Frustrating spins 7/2 on a triangular bipyramid

All 5 sites have spin s = 7/2. H = Σ J Sᵢ·Sⱼ over 9 bonds:
J = 1 on 1–3, 1–4, 2–3, 2–4, 3–5
J = x on 1–2, 1–5, 2–5, 3–4
As x rises from 0, bound the first point x* at which the ground state's total spin changes.

Bounds are rounded outwards (lower ones down, upper ones up), and the intercepts and slopes of the states' lines are rounded up. Percentages come from the printed bounds.

Write H = A + xB. For x ≤ 0, Lieb–Mattis applies to the sublattices {1,2,5} and {3,4}, of spins 3×7/2 = 21/2 and 2×7/2 = 7, so S = 7/2. Let E be the lowest energy with S = 7/2, and F that of the other 17 sectors. Certified diagonalization (<0.1 s) gives, at x = 0:
S | multiplets | energy ≥ | slope ⟨B⟩ ≤
1/2 | 80 | −55.524 | 18.392
3/2 | 154 | −59.593 | 26.874
5/2 | 216 | −63.646 | 36.781
7/2 | 260 | −67.697 | 48.006
9/2 | 280 | −64.546 | 47.058
11/2 | 280 | −60.580 | 46.212
13/2 | 264 | −55.754 | 45.537
The 11 sectors left out have energy ≥ −50.029.

Split B into solvable pieces, with S(…) summing spins:
  0.5 S(1,2,5)² ≥ 0.5×(1/2)×(3/2) = 0.375
  S₃·S₄ ≥ −(7/2)×(7/2 + 1) = −15.75
Subtract the squares' s(s+1) terms, 1.5×15.75 = 23.625. So B ≥ 0.375 − 15.75 − 23.625 = −39. By Weyl, F ≥ −64.546 − 39x while E's state at x = 0 gives E ≤ −67.696 + 48.006x, so x* ≥ 3.15/87.006 ≥ 0.0362.

E and F are concave, so they lie above their chords and below their states' lines ⟨A⟩ + x⟨B⟩. The spin holds while one of E's lines is under F's chords, and has changed once one of F's lines is under E's chords. A coarse scan first finds the spin changed at x = 0.5, so start there.
x = 0.5: E ≥ −46.54 with line −57.602 + 22.127x, and F ≥ −48.669 (S = 3/2) with line −53.832 + 10.328x.
  −67.696 + 48.006x minus F's chord is −3.15 at 0 and 4.976 at 0.5, so x* ≥ 0.5×3.15/8.126 ≥ 0.19.
  −53.832 + 10.328x minus E's chord is 13.865 at 0 and −2.128 at 0.5, so x* ≤ 0.5×13.865/15.993 ≤ 0.44.
x = 0.3: E ≥ −53.631 with line −66.947 + 44.391x, and F ≥ −53.102 (S = 5/2) with line −62.692 + 31.972x.
  [0, 0.3] is safe: at worst, at 0.3, −53.629 < −53.102.
  −66.947 + 44.391x minus F's chord is −0.5277 at 0.3 and 3.9175 at 0.5, so x* ≥ 0.3 + 0.2×0.5277/4.4452 ≥ 0.323.
  −53.832 + 10.328x minus E's chord is 2.8974 at 0.3 and −2.128 at 0.5, so x* ≤ 0.3 + 0.2×2.8974/5.0254 ≤ 0.416.
x = 0.35: E ≥ −51.47 with line −66.095 + 41.791x, and F ≥ −51.561 (S = 5/2) with line −61.876 + 29.475x.
  −66.095 + 41.791x minus F's chord is −0.4557 at 0.3 and 0.09285 at 0.35, so x* ≥ 0.3 + 0.05×0.4557/0.54855 ≥ 0.3415.
  −61.876 + 29.475x minus E's chord is 0.5975 at 0.3 and −0.08975 at 0.35, so x* ≤ 0.3 + 0.05×0.5975/0.68725 ≤ 0.3435.
x = 0.343: E ≥ −51.7633 with line −66.2593 + 42.2629x, and F ≥ −51.7685 (S = 5/2) with line −62.0201 + 29.8884x.
  −66.2593 + 42.2629x minus F's chord is −0.47843 at 0.3 and 0.0053747 at 0.343, so x* ≥ 0.3 + 0.043×0.47843/0.4838047 ≥ 0.3425.
  −62.0201 + 29.8884x minus E's chord is 0.57742 at 0.3 and −0.0050788 at 0.343, so x* ≤ 0.3 + 0.043×0.57742/0.5824988 ≤ 0.3427.

So 0.3425 ≤ x* ≤ 0.3427. The width is 0.058% of the lower end, and Weyl's bound reached 11% of that end. To first order in x, S = 5/2 would cross at (−63.646 + 67.697)/(48.006 − 36.781) ≈ 0.361. Classical spins start to cant near 0.310. Further diagonalization finds a ground state with S = 5/2 at x = 0.344; S = 3/2 at x = 0.5; S = 1/2 at x = 1, 1.5, 2, 3, 5 and 10.